Free energy of a spin-1 Heisenberg cluster of six sites

Quantum spins a, b, c, d, e, f of size 1 have H = ΣJ S·S′ = a·b + a·c + a·d + a·e + a·f + b·c + b·d + c·d + e·f. With ħ and Boltzmann's constant 1, bound F = −T ln Z at T = 1.

Bounds are rounded outwards (lower ones down, upper ones up), and the gaps between them come from the printed numbers.

There are 3⁶ = 729 states. With X = S(S + 1) = 2, the means mₙ of Hⁿ over them are m₁ = 0, m₂ = ΣJ²XX′/3 = (9×2²)/3 = 12 and, with five triangles, abc, abd, acd, aef and bcd, m₃ = (2/3)ΣΠ(JX) − ΣJ³XX′/6 = (2/3)(5×8) − 36/6 = 62/3. Exact integer traces give the next ones as 1160/3, 5110/3, 58136/3, 380422/3.

Adding angular momenta, b·(a + c + d) ≥ −4, (a·c + a·d + c·d) ≥ −3 and (a·e + a·f + e·f) ≥ −3, so H ≥ −10. Parallel spins give the ceiling 9.

Z/729 is the mean over the spectrum of φ(x) = exp(−x), whose derivatives alternate in sign. A Gauss, Radau or Lobatto rule replaces the spectrum by a few weighted nodes with the same first K moments. It fixes none, one or both of those two ends as nodes, and the others are the roots of an orthogonal polynomial. By Hermite's remainder it overestimates Z if it has a node at −10, and otherwise underestimates it.
K = 2: Radau gives (3/28) φ(−10) + (25/28) φ(6/5) ≈ 2360 + 0.3, so F ≥ −14.359.
   Radau gives (27/31) φ(−4/3) + (4/31) φ(9) ≈ 3.304 + 2×10⁻⁵, so F ≤ −7.786.
K = 3: Lobatto gives 0.045213 φ(−10) + 0.8643 φ(−49/117) + 0.09046 φ(9) ≈ 995.9 + 1.3 + 1×10⁻⁵, so F ≥ −13.497.
   Gauss, from the roots of 18x² − 31x − 216, gives 0.62062 φ((31 − 7√337)/36) + 0.3794 φ((31 + 7√337)/36) ≈ 9.313 + 0.005, so F ≤ −8.823.
K = 4: Radau, from the roots of 2841x² − 9552x − 28501, gives 0.0159234 φ(−10) + 0.7005 φ(−1.905) + 0.2836 φ(5.267) ≈ 350.74 + 4.71 + 0.001, so F ≥ −12.466.
   Radau, from the roots of 2889x² + 3411x − 23486, gives 0.4518 φ(−3.502) + 0.50186 φ(2.321) + 0.046356 φ(9) ≈ 14.99 + 0.05 + 6×10⁻⁶, so F ≤ −9.302.
K = 5: Lobatto, from the roots of 28913x² − 2269x − 250294, gives 0.005921 φ(−10) + 0.5335 φ(−2.903) + 0.4215 φ(2.982) + 0.03905 φ(9) ≈ 130.4 + 9.7 + 0.02 + 5×10⁻⁶, so F ≥ −11.535.
   Gauss, from the roots of 16773x³ − 63942x² − 430341x + 420662, gives 0.33412 φ(−4.0505) + 0.5407 φ(0.8877) + 0.1252 φ(6.975) ≈ 19.19 + 0.22 + 0.0001, so F ≤ −9.557.
K = 6: Radau, from the roots of x³ − 5.4217x² − 20.245x + 41.227, gives 0.0024394 φ(−10) + 0.412314 φ(−3.55055) + 0.4875 φ(1.568) + 0.09776 φ(7.404) ≈ 53.731 + 14.362 + 0.102 + 6×10⁻⁵, so F ≥ −10.815.
   Radau, from the roots of x³ + 0.3853x² − 20.70x − 9.043, gives 0.23688 φ(−4.521) + 0.50819 φ(−0.4373) + 0.22617 φ(4.573) + 0.028762 φ(9) ≈ 21.78 + 0.79 + 0.002 + 4×10⁻⁶, so F ≤ −9.708.

Twenty traces took 0.3 s. Gaps are relative to −T ln 729 − F, which is 3.22 at the last row's midpoint, and some odd K are skipped.
K | F ≥ | F ≤ | gap
6 | −10.815 | −9.708 | 34%
7 | −10.229 | −9.767 | 14%
8 | −9.984 | −9.799 | 5.7%
9 | −9.864 | −9.809 | 1.7%
10 | −9.831 | −9.814 | 0.53%
12 | −9.8172 | −9.8158 | 0.043%
14 | −9.816097 | −9.816024 | 0.0023%
16 | −9.8160340 | −9.8160314 | 8.1×10⁻⁵%
For the lower bound at K = 6, the bond-by-bond floor −18 gives −15.121, and the floor −6.01 from a certified diagonalization gives −9.948.

The susceptibility has χT = tr M²e^(−H/T)/Z, with M = ΣSᶻ. The same rules bound that trace, on the spectrum weighted by M², and it is divided by the opposite bound on Z. The mean of M² over all states is ΣX/3 = 4, that of M²H is (2/9)ΣJXX′ = 8, and higher powers of H give 620/9, 3416/9, 85924/27, 638056/27. With K = 12:
T | F ≥ | F ≤ | χT ≥ | χT ≤
4 | −27.643 | −27.642 | 2.575 | 2.576
2 | −15.341 | −15.340 | 1.891 | 1.892
1 | −9.818 | −9.815 | 1.283 | 1.289
1/2 | −7.82 | −7.51 | 0.43 | 2.17
1/4 | −8.74 | −6.56 | 5×10⁻⁵ | no useful bound